Bosons at fillings 1/2, 3/2 and 6 of the lowest Landau level, with V₀ = 1, V₂ = 0.1 and V₆ = 0.5

Spinless bosons on the infinite plane are confined to the lowest Landau level, with ν particles per flux quantum. A pair with relative angular momentum m costs Vₘ, with V₀ = 1, V₂ = 0.1 and V₆ = 0.5, and all others zero. We bound e, the least energy per particle, in this projected model.

Bounds are rounded outwards: lower ones down, and upper ones (the trial states' energies) up. Gaps and percentages come from the printed numbers.

The guiding centres Rⱼ have a structure factor s = ⟨|Σⱼ exp(ik·Rⱼ)|²⟩/N ≥ 0, averaged over angles and without the mean density's peak. Write x = k² and [f] = ∫s f exp(−x/2) dx. A particle has on average aₘ = 2ν − 2(−1)ᵐ + [Lₘ] ≥ 0 partners of relative angular momentum m, with Laguerre's Lₘ(x). The statistics make aₘ = 0 for odd m. With U = L₀ + 0.1L₂ + 0.5L₆ = 8/5 − (16/5)x + (19/5)x² − (5/3)x³ + (5/16)x⁴ − (1/40)x⁵ + (1/1440)x⁶, e = ½ΣVₘaₘ = 1.6ν − 1.6 + [U]/2. Since s ≥ 0, any W ≤ U has [W] ≤ [U]. A certificate is a W whose moment the constraints bound from below. Interval arithmetic proves each inequality for all x > 0.

ν = 1/2.
W = 0.5053L₀ − 0.2261L₁ − 0.0299L₃ + 0.0075L₅ + 0.5051L₆ + 0.0023L₇ = 0.7642 − 2.7684x + 7.6101x²/2 − 10.2276x³/6 + 7.6945x⁴/24 − 3.0864x⁵/120 + 0.5212x⁶/720 − 0.0023x⁷/5040 ≤ U

x | 0.5 | 1 | 2 | 3.6 | 7 | 11.1 | 19
U | 0.760 | 0.822 | 1.311 | 0.451 | 5.572 | −14.88 | 1370
W | 0.137 | 0.392 | 1.164 | 0.451 | 5.439 | −14.88 | 1370

So [W] = 2.5132 − 1.5284ν + 0.5053a₀ + 0.5051a₆, and e ≥ −0.8 + 0.8745 = 0.0745.

ν = 3/2.
W = −0.345L₁ − 0.018L₃ + 0.002L₅ + 0.5L₆ = 0.139 − 2.611x + 7.466x²/2 − 10.002x³/6 + 7.51x⁴/24 − 3.002x⁵/120 + 0.5x⁶/720 ≤ U

x | 0.5 | 1 | 2 | 4 | 6.1 | 13.2
U | 0.760 | 0.822 | 1.311 | 0.178 | 2.488 | −69.59
W | −0.423 | −0.117 | 0.764 | 0.069 | 2.487 | −69.75

So [W] = 1.722 − 0.278ν + 0.5a₆, and e ≥ 0.8 + 0.6525 = 1.4525.

ν = 6.
W = −0.33L₁ − 0.01L₃ + 0.01L₅ + 0.49L₆ = 0.16 − 2.63x + 7.42x²/2 − 9.89x³/6 + 7.4x⁴/24 − 2.95x⁵/120 + 0.49x⁶/720 ≤ U

x | 0.5 | 1 | 2 | 4 | 5.5 | 7 | 13
U | 0.760 | 0.822 | 1.311 | 0.178 | 1.017 | 5.572 | −64.53
W | −0.415 | −0.124 | 0.744 | 0.054 | 0.939 | 5.365 | −64.83

So [W] = 1.64 − 0.32ν + 0.49a₆, and e ≥ 8 − 0.14 = 7.86.

From above, a condensate with one vortex in each cell of area 2π has e = νΣU(G²) exp(−G²/2), over all reciprocal vectors. The triangular lattice's first shells, of six each, have G² = 4π/√3 times 1, 3 and 4, where U = 6.493, 6394 and 84270. The table sums all shells, unrounded, and its rectangular lattice is the best of 93 shapes tried. Laughlin's 1/p state has aₘ = 0 for m < p, so its energy is at most the largest that the constraints then allow.

State | ν = 1/2 | ν = 3/2 | ν = 6
triangular vortex lattice | 1.805 | 5.42 | 21.66
square vortex lattice | 1.137 | 3.42 | 13.65
rectangular vortex lattice, sides 1 : √3 | 0.836 | 2.51 | 10.03
Laughlin fluid | 1.850 (1/2) | – | –
domains of Laughlin's 1/2 and a vortex lattice | – | 2.86 (lattice at ν = 7/4) | –

Optimized lower bounds follow, first from the pair constraints up to a given m, and last with one group of them left out.

Constraints | ν = 1/2 | ν = 3/2 | ν = 6 | Time
m ≤ 6 | 0.064 | 1.45 | 8.03 | 0.02 s
m ≤ 7 | 0.074 | 1.45 | 8.03 | 0.02 s
m ≤ 11 | 0.078 | 1.45 | 8.04 | 0.03 s
m ≤ 15 | 0.078 | 1.45 | 8.04 | 0.03 s
m ≤ 19 | 0.079 | 1.45 | 8.04 | 0.05 s
m ≤ 19 without the statistics' zeros | 0 | 0.57 | 5.72 | –
m ≤ 19 without aₘ ≥ 0 | −1.511 | −0.39 | 4.68 | –

With gaps relative to the best trial energy:
At ν = 1/2, 0.079 ≤ e ≤ 0.836 (91%).
At ν = 3/2, 1.4525 ≤ e ≤ 2.51 (42%).
At ν = 6, 8.04 ≤ e ≤ 10.03 (20%).

The first amplitudes at the relaxations' optima are uncertified, and 0 means under 0.0005.

m | 0 | 2 | 4 | 6
ν = 1/2: aₘ with pair constraints | 0 | 1.58 | 5.18 | 0
in the best trial state | 1.34 | 1.77 | 3.51 | 0.31
ν = 3/2: aₘ with pair constraints | 1.98 | 9.41 | 4.29 | 0
in the best trial state | 4.02 | 5.31 | 10.53 | 0.93
ν = 6: aₘ with pair constraints | 12.86 | 32.34 | 23.65 | 0
in the best trial state | 16.07 | 21.24 | 42.11 | 3.71